Choosing N-representability conditions beyond P, Q and G: 7 electrons in 7 orbitals of Cr(NO)F⁺ with its N–O bond stretched to 1.35 Å

Cr(NO)F⁺, bent to 120°, with its N–O bond stretched from 1.17 to 1.35 Å. It lies in the xy plane. We keep 7 electrons in 7 delocalized ROHF/def2-SVP orbitals of the sextet, named by their main parts, and freeze the other 40. Filled in the mean field: 1 = πz(N–O). Half filled: 2 = π*(N–O) − d′(Cr), 3 = d(Cr), 4 = d′′(Cr), 5 = d′(Cr) − d′′′(Cr), 6 = d′(Cr) + d′′′(Cr). Empty: 7 = πz*(N–O).

H = Σ h_pq E_pq + ½ Σ (pq|rs)(E_pq E_rs − δ_qr E_ps), where E_pq = a_p†a_q + b_p†b_q, and a and b annihilate up and down electrons. Our bounds are for this finite model, defined by these rounded integrals, with h_pq = h_qp, (pq|rs) = (qp|rs) = (rs|pq) and all others zero. Repulsion integrals under 6 were replaced by their mean field. All energies are in millihartree.
h11 = −2801, h22 = −2954, h33 = −3534, h44 = −3595, h55 = −3556, h66 = −3495, h77 = −2779, h13 = −155, h14 = −6, h17 = −171, h25 = 192, h26 = 171, h34 = 28, h37 = 236, h47 = 25, h56 = 25
(11|11) = 555, (11|22) = 455, (11|33) = 259, (11|44) = 216, (11|55) = 233, (11|66) = 241, (11|77) = 519, (22|22) = 501, (22|33) = 336, (22|44) = 313, (22|55) = 329, (22|66) = 336, (22|77) = 482, (33|33) = 673, (33|44) = 675, (33|55) = 664, (33|66) = 647, (33|77) = 336, (44|44) = 801, (44|55) = 729, (44|66) = 690, (44|77) = 298, (55|55) = 742, (55|66) = 665, (55|77) = 313, (66|66) = 708, (66|77) = 320, (77|77) = 546
(12|12) = 14, (13|13) = 30, (17|17) = 176, (23|23) = 6, (25|25) = 43, (26|26) = 42, (27|27) = 18, (34|34) = 28, (35|35) = 22, (36|36) = 20, (37|37) = 78, (45|45) = 21, (46|46) = 32, (56|56) = 32
(11|13) = −46, (11|14) = −6, (11|17) = −45, (11|25) = 59, (11|26) = 58, (11|37) = 94, (11|47) = 12, (11|56) = 12, (22|17) = 39, (22|25) = 45, (22|26) = 43, (22|37) = 45, (22|47) = 6, (22|56) = 15, (33|13) = 47, (33|17) = 36, (33|25) = −84, (33|26) = −79, (33|34) = −8, (33|37) = −135, (33|47) = −14, (33|56) = −23, (44|13) = 52, (44|14) = 6, (44|17) = 41, (44|25) = −108, (44|26) = −100, (44|34) = −10, (44|37) = −151, (44|47) = −21, (44|56) = −10, (55|13) = 50, (55|17) = 43, (55|25) = −106, (55|26) = −88, (55|34) = −19, (55|37) = −141, (55|47) = −14, (55|56) = −14, (66|13) = 49, (66|14) = 6, (66|17) = 45, (66|25) = −88, (66|26) = −95, (66|37) = −133, (66|47) = −18, (66|56) = −11, (77|13) = −10, (77|17) = 37, (77|25) = 47, (77|26) = 46, (77|37) = 65, (77|47) = 8, (77|56) = 9
(13|17) = 63, (13|25) = −13, (13|26) = −12, (13|37) = −26, (14|17) = 8, (17|37) = −17, (23|36) = −6, (24|46) = −6, (25|26) = 37, (25|34) = 7, (25|37) = 48, (26|37) = 46, (26|47) = 6, (34|47) = −9, (35|57) = −7, (36|67) = −6, (37|47) = 9, (37|56) = 12

How cheaply can we bound the energy E of the lowest sextet to within 0.7? The variational 2-RDM (two-electron reduced density matrix) lower bound, or bootstrap, is a semidefinite program. Its unknowns are the one- and two-body moments (expectation values), and it minimizes ⟨H⟩ under conditions that the true state meets. The moments that it finds, the minimizer, need not be those of any state. They can be taken real, and averaged over spin rotations and the changes of orbitals' signs that leave H unchanged. For an open shell, averaging over rotations makes the program smaller but the bound weaker. We start with the sum rules ⟨N⟩ = 7, ⟨E_pq N⟩ = 7⟨E_pq⟩ and ⟨S²⟩ = 35/4, and with ⟨O†O⟩ ≥ 0 for every O that removes two electrons (the P condition), adds two (Q) or moves one (G). At each step we try further conditions, going on to larger ones, up to a limit, if none gains much. We shortlist them by their results, and from that list keep the cheapest that meets the target, or else the cheapest that gains at least three quarters as much as the best.

For orbital 1, say, α1 = a1†a1, β1 = b1†b1, α1′ = 1 − α1, n1 = E11, m1 = 2 − n1, q1 = n1 − 1, S1 is its spin, and z1 and s1 project on zero and single occupation. A configuration lists the number of electrons in each orbital. The upper bound comes from a trial state, here the lowest sextet eigenvector, at −14344.90. Its main configurations, with their weights rounded down, are 2111110 86.8%, 0111112 7.5%, 1111111 3.2%, 0121111 1.3%, 1121110 0.89%, 2101111 0.08%. Numbers are computed in floating point unless they are called proved. Proved bounds are rounded outwards. Unproved energies and gains can be off by 1 in their last digit, as we round them so that they add up. Working uses the printed numbers, an expectation value given without working uses the unrounded moments, and a 0 may be a small number rounded.

Step 1. P, Q and G give −14364.31, which leaves a gap of 19.41. We show a few of the moments, rounded, in units of 10⁻³. We mostly pick ones that differ a lot from the trial state's, or that a test below depends on.
moment | meaning | trial state | minimizer
z1 | πz(N–O) empty | 89 | 117
S1·S2 | spin correlation of πz(N–O) and orbital 2 | 10 | 58
S1·S5 | spin correlation of πz(N–O) and orbital 5 | 9 | 60
S2·S7 | spin correlation of orbital 2 and πz*(N–O) | 5 | 57
S3·S7 | spin correlation of d(Cr) and πz*(N–O) | −21 | −82
E73 | an electron from d(Cr) to πz*(N–O) | 32 | 106
E71² | a pair from πz(N–O) to πz*(N–O) | −511 | −563
Against the trial state, the minimizer changes the terms of H that move no electrons by +49.3. Among the others, it saves most on moving an electron from d(Cr) to πz*(N–O) (−31.8).

Erdahl's T1 condition is ⟨O†O + OO†⟩ ≥ 0 for any sum O of products of three annihilators. The three-body terms cancel. T2 is like T1, but for products of a creator followed by two annihilators. The negative eigenvalues of the whole T1 matrix, over spin orbitals, add up to −1320 in those units, with most weight on products of the orbitals 137 (10%), 127 (10%), 157 (8%) and 167 (7%). Those of T2 add up to −4654, led by 7†37 (3%), 1†15 (3%), 7†27 (3%) and 1†12 (3%).

To find the numbered tests, we scan thousands of simple inequalities at the minimizer, and pick a few that it breaks, favouring short ones with a large estimated gain.

(1) The spin of orbital 2 can couple to πz(N–O) only while that holds one electron, and S1·S2 is −¾ in a singlet and ¼ in a triplet. So S1·S2 ≤ ¼ s1.
⟨¼ s1 − S1·S2⟩ = ¼(38) − 58 = −48.5, which is impossible. The trial state gives 0.4.

(2) While πz(N–O) holds one electron, the other orbitals have spin 2 or 3, to make 5/2 in all. Then S1·S = ½(S² + S1² − (S − S1)²) is 7/4 or −5/4. So S1·S ≤ (7/4) s1.
⟨S1·S⟩ = ⟨¾ s1 + S1·S2 + S1·S3 + S1·S4 + S1·S5 + S1·S6 + S1·S7⟩ = ¾(38) + 58 + 10 + 56 + 60 + 55 + 4 = 271.5
⟨(7/4) s1 − S1·S⟩ = (7/4)(38) − 271.5 = −205, which is impossible. The trial state gives 4.8.

T2′ extends T2 by letting each of its two squares add its own single annihilators, on any of the same orbitals, to O. Braces limit O to some orbitals. Three sets in braces give the orbitals for each of O's three factors. Doublet or quartet limits O to that spin. We can ask that a few orbitals have a positive reduced density matrix, with only the electron numbers and spins that the other orbitals can complete. Its higher moments are new unknowns, shared with any other condition on those orbitals.
A condition's cost is its number of Lagrange multipliers: one for an equation or inequality, and r(r + 1)/2 for each spin block with r rows, which makes 3724 for P, Q and G. Its least eigenvalue is that of its matrix at the current minimizer, in the moments' units, with a row for each distinct product of operators. Its gain is the rise in the bound when we add it and solve again. A density matrix has a row for each allowed state. Higher moments are chosen to make the least eigenvalue as large as possible, even where kept conditions share them.
To search for good orbitals for a type of condition, we estimate the gains of many choices, solve with up to three of the most promising, and list the best. Other candidates may just take the orbitals of a numbered test. In all we solve with 18 conditions, and list 9.
condition | cost | least eigenvalue | gain
(2) alone | 1 | – | 2.48
(1) alone | 1 | – | 1.90
(2) for every choice of orbitals | 7 | – | 4.85
T1 on {1,2,7} | 37 | −60 | 3.01
(1) for every choice of orbitals | 42 | – | 6.46
quartet T1 on {1,2,3,5,7} | 55 | −17 | 0.79
density matrix of {1,2,3,7} | 141 | −29 | 14.88
T2 on {1,7}†{1,2}{2,4,7} | 308 | −64 | 3.96
T2′ on {1,2}†{1}{2,5,6,7} | 387 | −74 | 3.85
We keep the density matrix of {1,2,3,7}, and the gap falls to 4.53.

Step 2. The unit is now 10⁻⁴.
moment | meaning | trial state | minimizer
z1 | πz(N–O) empty | 889 | 916
S1·S6 | spin correlation of πz(N–O) and orbital 6 | 89 | 547
S4·S7 | spin correlation of d′′(Cr) and πz*(N–O) | 0 | −704
S6·S7 | spin correlation of orbital 6 and πz*(N–O) | 10 | 511
E52 | an electron from orbital 2 to orbital 5 | −1 | −57

The negative eigenvalues of T1 add up to −9354, led by 167 (11%), 157 (8%), 147 (6%) and 467 (4%). Those of T2 add up to −34709, led by 1†16 (3%), 1†15 (3%), 7†67 (3%) and 6†17 (3%).

(3) The spin of orbital 6 can couple to πz(N–O) only while that holds one electron. So S1·S6 ≤ ¼ s1.
⟨¼ s1 − S1·S6⟩ = ¼(599) − 547 ≈ −397, which is impossible. The trial state gives 15.5.

(4) While orbital 6 holds one electron, the other orbitals have spin 2 or 3, to make 5/2 in all. Then S6·S = ½(S² + S6² − (S − S6)²) is 7/4 or −5/4. So S6·S ≤ (7/4) s6.
⟨S6·S⟩ = ⟨¾ s6 + S1·S6 + S2·S6 + S3·S6 + S4·S6 + S5·S6 + S6·S7⟩ = ¾(9901) + 547 + 2364 + 2388 + 2459 + 2423 + 511 ≈ 18118
⟨(7/4) s6 − S6·S⟩ = (7/4)(9901) − 18118 ≈ −791, which is impossible. The trial state gives 11.6.

We solve with 18 conditions, and list 9.
condition | cost | least eigenvalue | gain
(4) alone | 1 | – | 0.31
density matrix of {1,6} | 13 | −436 | 0.30
(3) for every choice of orbitals | 42 | – | 0.69
(1) for every choice of orbitals | 42 | – | 0.69
density matrix of {1,4,6} | 49 | −225 | 0.50
quartet T1 on {1,2,3,4,5,6} | 210 | 3145 | 0.00
T1 on {1,4,6,7} | 220 | −500 | 0.78
T2′ on {1,6}†{1,7}{1,5,7} | 321 | −471 | 0.62
T2 on {1,7}†{1,7}{2,5,6} | 378 | −484 | 0.80
We keep (3) for every choice of orbitals, and the gap falls to 3.84.

Step 3.
moment | meaning | trial state | minimizer
S5·S7 | spin correlation of orbital 5 and πz*(N–O) | 9 | 236
S6·S7 | spin correlation of orbital 6 and πz*(N–O) | 10 | 236
E52 | an electron from orbital 2 to orbital 5 | −1 | −43
E73 | an electron from d(Cr) to πz*(N–O) | 315 | 644
E53E75 | electrons from d(Cr) to orbital 5 and from orbital 5 to πz*(N–O) | 161 | −331

The negative eigenvalues of T1 add up to −7785, led by 167 (7%), 157 (6%), 147 (4%) and 127 (3%). Those of T2 add up to −27054, led by 1†13 (2%), 1†14 (2%), 6†17 (2%) and 7†57 (2%).

(5) This tests the amplitude for moving an electron from πz(N–O) to πz*(N–O) with the T2 operators u = E57a1, v = E53a1 and w = E51a1, writing (u,v) for ⟨u†v + vu†⟩.
(u,u) = ⟨½ m1 + ½ n7 + ½ m1q5 − ½ m1n7 − ½ q5n7 − 2 S5·S7⟩ = ½(2437) + ½(2489) + ½(16) − ½(3841) − ½(−60) − 2(236) = 108.5
(v,v) = ⟨½ + ½ q3 − ½ q5 − ½ m1q3 + ½ m1q5 − ½ q3q5 − 2 S3·S5⟩ = 5000 + ½(144) − ½(−97) − ½(360) + ½(16) − ½(25) − 2(2408) = 120
(w,w) = ⟨½ − ½ m1 − ½ q5 + z1 + ½ m1q5⟩ = 5000 − ½(2437) − ½(−97) + 878 + ½(16) = 4716
(u,v) = ⟨E73 − ½ E73m1 + E53E75⟩ = 644 − ½(910) + (−331) = −142
(u,w) = ⟨½ E71 − ½ E71m1 + ½ E51E75⟩ = ½(426) − ½(−363) + ½(1502) = 1145.5
(v,w) = ⟨½ E31 − ½ E31m1 + ½ E51E35⟩ = ½(1360) − ½(205) + ½(−137) = 509
For O = 4u + 3v − w, (O,O) = 16(108.5) + 9(120) + 4716 + 24(−142) − 8(1145.5) − 6(509) = −8094, which is impossible. The trial state gives 1128.

(6) Let T = S2 + S5 + S6, the spin of orbitals 2, 5 and 6, and R = S − T. They must couple to spin 5/2, so T·S = ½(S² + T² − R²) is 0 if T² = 0, and otherwise has these ranges: T² = ¾, −5/4 to 7/4; T² = 2, −5/2 to 7/2; T² = 15/4, −15/4 to 21/4. So 3 + 2 T² − 2 T·S ≥ 0.
⟨T·R⟩ = ⟨S1·S2 + S2·S3 + S2·S4 + S2·S7 + S1·S5 + S3·S5 + S4·S5 + S5·S7 + S1·S6 + S3·S6 + S4·S6 + S6·S7⟩ = 166 + 2202 + 2400 + 173 + 170 + 2408 + 2450 + 236 + 170 + 2408 + 2473 + 236 = 15492
With T·S = T² + T·R, ⟨3 + 2 T² − 2 T·S⟩ = ⟨3 − 2 T·R⟩ = 30000 − 2(15492) = −984, which is impossible. The trial state gives 24.

We solve with 18 conditions, and list 9.
condition | cost | least eigenvalue | gain
(5) alone | 1 | – | 0.07
(6) alone | 1 | – | 0.41
(6) for every choice of orbitals | 35 | – | 0.95
T2 on {1,3}†{4}{1,4,7} | 65 | −208 | 0.32
density matrix of {1,3,4,7} | 141 | −110 | 1.09
quartet T1 on {1,2,3,4,5,6} | 210 | 3081 | 0.00
T1 on {1,3,4,7} | 220 | −240 | 0.75
T2′ on {1,3}†{4}{1,3,4,7} | 274 | −274 | 0.41
T2 on {1,7}†{1,7}{2,5,6} | 378 | −265 | 0.15
The last addition has cut the gain of T2 on {1,7}†{1,7}{2,5,6} from 0.80 to 0.15. We keep (6) for every choice of orbitals, and the gap falls to 2.89.

Step 4.
moment | meaning | trial state | minimizer
S2·S3 | spin correlation of orbital 2 and d(Cr) | 2364 | 2166
S2·S7 | spin correlation of orbital 2 and πz*(N–O) | 47 | 155
S5·S7 | spin correlation of orbital 5 and πz*(N–O) | 9 | −59
E73 | an electron from d(Cr) to πz*(N–O) | 315 | 595
E41E13 | electrons from πz(N–O) to d′′(Cr) and from d(Cr) to πz(N–O) | 25 | 482
Against the trial state, the minimizer changes the terms of H that move no electrons by +8.69. Among the others, it saves most on moving an electron from d(Cr) to πz*(N–O) (−4.40), then an electron from πz(N–O) to πz*(N–O) (−3.34), then an electron from orbital 2 to orbital 5 (−1.89).

The negative eigenvalues of T1 add up to −6320, led by 167 (6%), 157 (6%), 127 (5%) and 147 (4%). Those of T2 add up to −22197, led by 1†15 (2%), 1†13 (2%), 1†14 (2%) and 6†17 (2%).

(7) This tests the amplitude for moving an electron from d(Cr) to d′′(Cr) with the T2′ operators u = b3†a4b4, v = b1†a1b4, w = α1′a4 and x = β1′a4.
(u,u) = ⟨β3′α4β4 + β3α4′β4′⟩ = ⟨½ − ½ s4 − ½ q3q4⟩ = 12
(v,v) = ⟨α1β1′β4 + α1′β1β4′⟩ = ⟨½ m1 − z1 − ⅔ S1·S4⟩ = 224
(w,w) = ⟨α1′α4 + α1′α4′⟩ = ⟨½ m1⟩ = 1218
(x,x) = ⟨β1′α4 + β1′α4′⟩ = ⟨½ m1⟩ = 1218
(u,v) = ⟨−a4†b1†b3a1⟩ = ⟨⅙ E43m1 − ⅓ E41E13⟩ = −136
(u,w) = ⟨−b4†b3α1′⟩ = ⟨−⅓ E43m1 + ⅙ E41E13⟩ = 32
(u,x) = ⟨−b4†b3β1′⟩ = ⟨−⅙ E43m1 − ⅙ E41E13⟩ = −105
(v,w) = ⟨−a1†b4†b1a4⟩ = ⟨⅔ S1·S4⟩ = 112
(v,x) = ⟨a1†b4†b1a4⟩ = ⟨−⅔ S1·S4⟩ = −112
(w,x) = ⟨α1′β1′⟩ = ⟨z1⟩ = 883
For O = 4u + 2v − w + x, (O,O) = 16(12) + 4(224) + 1218 + 1218 + 16(−136) − 8(32) + 8(−105) − 4(112) + 4(−112) − 2(883) = −2410, which is impossible. The trial state gives 573.

(8) This tests the spins and occupations of orbital 2, d(Cr) and d′′(Cr) with the T2′ operators u = E42a3, v = E43a2 and w = a1E12.
(u,u) = ⟨½ + ½ q2q3 − ½ q2q4 − ½ q3q4 − 2 S2·S4⟩ = 30
(v,v) = ⟨½ + ½ q2q3 − ½ q2q4 − ½ q3q4 − 2 S3·S4⟩ = 165
(w,w) = ⟨m1 − z1 − 2 S1·S2⟩ = 1230
(u,v) = ⟨−¼ − ¼ q2q3 + ¼ q2q4 + ¼ q3q4 − S2·S3 + S2·S4 + S3·S4⟩ = 235
(u,w) = ⟨−½ E41E13⟩ = −241
(v,w) = ⟨½ E43m1⟩ = 73
For O = 5u − 3v + w, (O,O) = 25(30) + 9(165) + 1230 − 30(235) + 10(−241) − 6(73) = −6433, which is impossible. The trial state gives 2146. Mixing in 6433/8579 ≈ 75% of the trial state would repair it, so alone it can close at most that much of the gap.

We solve with 18 conditions, and list 9.
condition | cost | least eigenvalue | gain
(8) alone | 1 | – | 0.13
(8) with any coefficients | 6 | −187 | 0.14
T1 on {1,4,7} | 37 | −105 | 0.24
density matrix of {1,3,4} | 49 | −126 | 0.67
quartet T1 on {1,2,3,4,5} | 55 | 3165 | 0.00
T2 on {1,3}†{4}{1,4,7} | 65 | −173 | 0.34
T2′ on {1,3}†{4}{1,4} | 81 | −156 | 0.16
density matrix of {1,3,4,7} | 141 | −97 | 1.11
(7) for every choice of orbitals | 210 | – | 0.07
We keep the density matrix of {1,3,4,7}, and the gap falls to 1.78.

Step 5.
moment | meaning | trial state | minimizer
S2·S7 | spin correlation of orbital 2 and πz*(N–O) | 47 | 108
S5·S7 | spin correlation of orbital 5 and πz*(N–O) | 9 | −51
E71 | an electron from πz(N–O) to πz*(N–O) | 485 | 461
E41q2 | an electron from πz(N–O) to d′′(Cr), times excess electrons in orbital 2 | 0 | 52
E74q2 | an electron from d′′(Cr) to πz*(N–O), times excess electrons in orbital 2 | 0 | −93

The negative eigenvalues of T1 add up to −4822, led by 127 (9%), 157 (8%), 167 (8%) and 257 (4%). Those of T2 add up to −17846, led by 1†15 (2%), 6†17 (2%), 5†17 (2%) and 2†17 (2%).

(9) This tests the amplitude for moving an electron from d′′(Cr) to πz*(N–O) with the T2 operators u = b4†a2b2, v = b7†a2b2 and w = b1†a2b2.
(u,u) = ⟨α2β2β4′ + α2′β2′β4⟩ = ⟨½ − ½ s2 − ½ q2q4⟩ = 5000 − ½(9964) − ½(−3) = 19.5
(v,v) = ⟨α2β2β7′ + α2′β2′β7⟩ = ⟨½ + ½ q2 − ½ s2 − ½ q2n7⟩ = 5000 + ½(32) − ½(9964) − ½(30) = 19
(w,w) = ⟨β1′α2β2 + β1α2′β2′⟩ = ⟨½ − ½ q2 − ½ s2 + ½ m1q2⟩ = 5000 − ½(32) − ½(9964) + ½(36) = 20
(u,v) = ⟨b7†b4 − b7†b4α2 − b7†b4β2⟩ = ⟨−½ E74q2⟩ = −½(−93) = 46.5
(u,w) = ⟨b4†b1 − b4†b1α2 − b4†b1β2⟩ = ⟨−½ E41q2⟩ = −½(52) = −26
(v,w) = ⟨b7†b1 − b7†b1α2 − b7†b1β2⟩ = ⟨−½ E71q2⟩ = −½(−2) = 1
For O = 3u − 3v + w, (O,O) = 9(19.5) + 9(19) + 20 − 18(46.5) + 6(−26) − 6(1) = −632.5, which is impossible. The trial state gives 15.2.

We solve with 15 conditions, and list 6.
condition | cost | least eigenvalue | gain
T2 on {1,4,7}†{2}{2} | 6 | −35 | 0.11
density matrix of {2,4,5,7} | 141 | −31 | 0.31
quartet T1 on {1,2,3,4,5,6} | 210 | 3233 | 0.00
T1 on {2,3,6,7} | 220 | −115 | 0.20
T2′ on {3,4,7}†{2,5}{2,5} | 259 | −68 | 0.27
T2 on {1,3,7}†{2,6}{2,5,6} | 345 | −176 | 0.61
We keep T2 on {1,3,7}†{2,6}{2,5,6}, and the gap falls to 1.17.

Step 6.
moment | meaning | trial state | minimizer
S1·S5 | spin correlation of πz(N–O) and orbital 5 | 89 | 146
S5·S7 | spin correlation of orbital 5 and πz*(N–O) | 9 | −63
E73 | an electron from d(Cr) to πz*(N–O) | 315 | 455
E41q2 | an electron from πz(N–O) to d′′(Cr), times excess electrons in orbital 2 | 0 | 63
E74q2 | an electron from d′′(Cr) to πz*(N–O), times excess electrons in orbital 2 | 0 | −122

The negative eigenvalues of T1 add up to −2510, led by 157 (7%), 167 (5%), 127 (4%) and 246 (3%). Those of T2 add up to −8847, led by 1†15 (3%), 1†16 (2%), 6†17 (2%) and 5†17 (2%).

(10) This tests the amplitude for moving an electron from d′′(Cr) to πz*(N–O) with the T2 operators u = b4†a2b2, v = b7†a2b2, w = b1†a2b2 and x = b3†a2b2.
(u,u) = ⟨α2β2β4′ + α2′β2′β4⟩ = ⟨½ − ½ s2 − ½ q2q4⟩ = 29
(v,v) = ⟨α2β2β7′ + α2′β2′β7⟩ = ⟨½ + ½ q2 − ½ s2 − ½ q2n7⟩ = 27
(w,w) = ⟨β1′α2β2 + β1α2′β2′⟩ = ⟨½ − ½ q2 − ½ s2 + ½ m1q2⟩ = 29
(x,x) = ⟨α2β2β3′ + α2′β2′β3⟩ = ⟨½ − ½ s2 − ½ q2q3⟩ = 26
(u,v) = ⟨b7†b4 − b7†b4α2 − b7†b4β2⟩ = ⟨−½ E74q2⟩ = 61
(u,w) = ⟨b4†b1 − b4†b1α2 − b4†b1β2⟩ = ⟨−½ E41q2⟩ = −31
(u,x) = ⟨b4†b3 − b4†b3α2 − b4†b3β2⟩ = ⟨−½ E43q2⟩ = 19
(v,w) = ⟨b7†b1 − b7†b1α2 − b7†b1β2⟩ = ⟨−½ E71q2⟩ = 2
(v,x) = ⟨b7†b3 − b7†b3α2 − b7†b3β2⟩ = ⟨−½ E73q2⟩ = −1
(w,x) = ⟨b3†b1 − b3†b1α2 − b3†b1β2⟩ = ⟨−½ E31q2⟩ = −1
For O = 2u − 2v + w − x, (O,O) = 4(29) + 4(27) + 29 + 26 − 8(61) + 4(−31) − 4(19) − 4(2) + 4(−1) − 2(−1) = −419, which is impossible. The trial state gives 8.

We solve with 32 conditions, and list 12. From a long list like this one we also drop some at random, but never the best of all.
condition | cost | least eigenvalue | gain
(10) with any coefficients | 10 | −43 | 0.16
T2 on {1,3,4,7}†{2}{2} | 10 | −43 | 0.16
quartet T1 on {1,2,3,4,5} | 55 | 3238 | 0.00
T2′ on {1,3,4,7}†{2}{2} | 105 | −44 | 0.16
density matrix of {2,4,5,7} | 141 | −37 | 0.33
density matrices of {1,4,6}, {2,4,7}, {4,5,7} and {4,6,7} | 196 | −35 | 0.35
T2 on {3,4,7}†{2,5}{2,5,6} | 345 | −72 | 0.31
quartet T1 | 630 | 59 | 0.00
T1 on {2,5}{2,6,7}{2,3,4,5,6} | 846 | −67 | 0.39
T1 on {2,4,5,6,7} | 875 | −65 | 0.26
T1 on {2,3,5}{2,6,7}{2,4,5,6} | 1299 | −67 | 0.40
T1 on {1,2,3,4,5,7} | 2695 | −106 | 0.58
We keep T1 on {1,2,3,4,5,7}, and the gap falls to 0.59.

These six additions cost 3399, and meet the target. Leaving out each addition in turn would lose 1.34, 0.02, 0.69, 0.34, 0.47 and 0.58. So (3) for every choice of orbitals, the costliest that the target can spare, could now be dropped, which would save 42 and leave a gap of 0.61. For comparison, P, Q and G would leave 4.56 with all of T1 at a cost of 6958, or 1.82 with all of T2′ at a cost of 74781.

For the member of the multiplet with Sz = S, which S₊ annihilates, instead of the average over rotations, P, Q and G alone would cost 10675 and leave an energy gap of 0.00.

For the conditions that we kept, the Lagrange multipliers write H as a constant plus terms with nonnegative expectation values (a sum-of-squares certificate, too long to print). Rounding them and the trial state, checking in exact arithmetic and rounding the result outwards proves −14345.50 ≤ E ≤ −14344.90.
Evaluating the certificate in the trial state shows where the remaining gap is, rounded so as to add up: 0.12 in P, 0.01 in Q, 0.18 in G, 0.07 in the density matrix of {1,2,3,7}, 0.01 in (3) for every choice of orbitals, 0.07 in (6) for every choice of orbitals, 0.02 in the density matrix of {1,3,4,7}, 0.04 in T2 on {1,3,7}†{2,6}{2,5,6} and 0.07 in T1 on {1,2,3,4,5,7}.